An exciton in an anisotropic sheet

The reduced masses along x and y are 1 and 20. In effective atomic units H = ½p_x² + 0.025p_y² − 1/r. Enclose E, the third level with even parity under x → −x and even parity under y → −y, in the 2D continuum.

Bounds are rounded outwards (lower ones down, upper ones up). Gaps and percentages come from the printed numbers.

Lowering every inverse mass to 0.05 leaves a Coulomb level with n = 5/2, so E ≥ −1/(2·0.05·2.5²) ≥ −1.6000.

To prove E ≥ ε, show that H − ε has at most two negative eigenvalues. For a share t of the kinetic energy, write H − ε = [t(p² + λ²)/2 − 1/r] + W. The bracket is diagonal in the Sturmians, which are Coulomb functions with the common exponent λ and ⟨1/r⟩ = 1. Its entries are tλn − 1, with n = radial nodes + |m| + ½, so only the first few are negative. W is a sum of squares ‖Xψ‖². Projecting each Xψ on a few Sturmians can only lower it, and leaves a finite matrix (Bazley–Fox).

Take t = 0.05, λ = 6.7 and ε = −1.1223, so that W = 0.475p_x² + 0.00005. Drop the last term, which is positive. Let c₁ to c₁₂ be ψ's coefficients on (n, abs(m)) = (1/2, 0), (3/2, 0), (5/2, 0), (5/2, 2), (7/2, 0), (7/2, 2), (9/2, 0), (9/2, 2), (9/2, 4), (11/2, 0), (11/2, 2), (11/2, 4). The bracket is nonnegative on all others, and on these it gives
  −0.8325c₁² − 0.4975c₂² − 0.1625c₃² − 0.1625c₄² + 0.1725c₅² + 0.1725c₆² + 0.5075c₇² + 0.5075c₈² + 0.5075c₉² + 0.8425c₁₀² + 0.8425c₁₁² + 0.8425c₁₂².
Projected on n ≤ 9/2, the term in p_x² adds
  0.7426(c₁ + (6/7)c₂ − (5/14)c₃ − (25√3/28)c₄ − (1/2)c₅ − (√15/4)c₆ − (9/14)c₇ − (9√5/28)c₈ − (5/14)c₁₀ − (√105/28)c₁₁)²
  + 1.364(c₂ + (3/4)c₃ + (√3/8)c₄ − (7/12)c₅ − (7√15/24)c₆ − (3/4)c₇ − (3√5/8)c₈ − (5/12)c₁₀ − (√105/24)c₁₁)²
  + 1.790(c₃ + (√3/6)c₄ + (5/9)c₅ + (√15/18)c₆ − c₇ − (√5/2)c₈ − (5/9)c₁₀ − (√105/18)c₁₁)²
  + 1.918(c₄ + (7√5/45)c₆ − (√15/15)c₈ − (2√105/15)c₉ − (√35/45)c₁₁ − (2√105/45)c₁₂)²
  + 1.768(c₅ + (√15/10)c₆ − c₁₀ − (√105/10)c₁₁)²
  + 1.856(c₆ − (√7/7)c₁₁ − (2√21/7)c₁₂)².
The sum has the diagonal −0.0899, 1.41, 2.49, 3.74, 3.14, 5.05, 3.37, 4.22, 4.09, 3.49, 3.93, 4.42. Eliminating c₁₂ down to c₁ gives the pivots 4.42, 3.68, 1.49, 3.76, 3.07, 0.855, 2.63, 0.682, 1.72, 0.023, −0.322, −0.810. With only two negative pivots, E ≥ −1.1223.

Now every square is projected on n ≤ N + 1 and abs(m) ≤ max abs(m) + 1. The upper bound is Rayleigh–Ritz's on n ≤ N, with its own λ, and both are checked in interval arithmetic.
N | max abs(m) | functions | λ | t | lower | upper | gap/binding | seconds, given λ
5/2 | 2 | 4 | 6.5 | 0.049 | −1.15 | −0.19 | 1.7 | 0.06
9/2 | 4 | 9 | 6.5 | 0.043 | −0.94 | −0.32 | 1.1 | 0.06
13/2 | 6 | 16 | 5 | 0.049 | −0.82 | −0.42 | 0.73 | 0.06
19/2 | 9 | 30 | 5 | 0.049 | −0.70 | −0.510 | 0.35 | 0.06
27/2 | 10 | 54 | 5 | 0.048 | −0.614 | −0.535 | 0.14 | 0.07
39/2 | 12 | 98 | 5 | 0.045 | −0.576 | −0.5452 | 0.056 | 0.09
55/2 | 15 | 168 | 8 | 0.017 | −0.561 | −0.5486 | 0.023 | 0.2
79/2 | 19 | 310 | 8 | 0.017 | −0.5542 | −0.5501 | 0.0074 | 0.3
111/2 | 24 | 572 | 10 | 0.011 | −0.5521 | −0.5504 | 0.0031 | 1
The binding energy obeys 0.5504 ≤ −E ≤ 0.5521, and relative gaps use its lower end. The earlier lower bounds fall short of the best upper one by 191% (heaviest mass) and 104% (the worked projection).

At N = 79/2 and ε = −0.5542, W = 0.4915p_x² + 0.0165p_y² + 0.0102. Without the term in p_x², the bound is −3.3; without p_y², the bound is −1.10.

Keeping only the lowest angular momenta, at N = 79/2 and the same λ, with t searched afresh:
max abs(m) | its weight in ψ at N = 111/2 (uncertified) | lower | upper
0 | 0.5044 | −1.13 | −0.11
2 | 0.3156 | −0.83 | −0.32
4 | 0.1228 | −0.67 | −0.44
6 | 0.0396 | −0.599 | −0.505
8 | 0.0121 | −0.572 | −0.532

The best Ritz function's moments (uncertified) are ⟨1/r⟩ ≈ 1.10, ⟨x²⟩ ≈ 1.14, ⟨y²⟩ ≈ 0.981, ⟨p_x²⟩ ≈ 0.421 and ⟨p_y²⟩ ≈ 13.6.

Other levels, bounded the same way:
sector | level | lower | upper | level − E ≥ | ≤
even in x, odd in y | 1 | −1.56671 | −1.56668 | −1.01631 | −1.01458
odd in x, even in y | 1 | −0.37078 | −0.37077 | 0.17962 | 0.18133
odd in x, odd in y | 1 | −0.23917 | −0.23916 | 0.31123 | 0.31294
even in x, even in y | 1 | −7.2339 | −7.2244 | −6.6835 | −6.6723

Varying the mass along y:
mass along y | binding at least | at most
6 | 0.25553 | 0.25635
14 | 0.4405 | 0.4423
20 | 0.5504 | 0.5521
28 | 0.6756 | 0.6789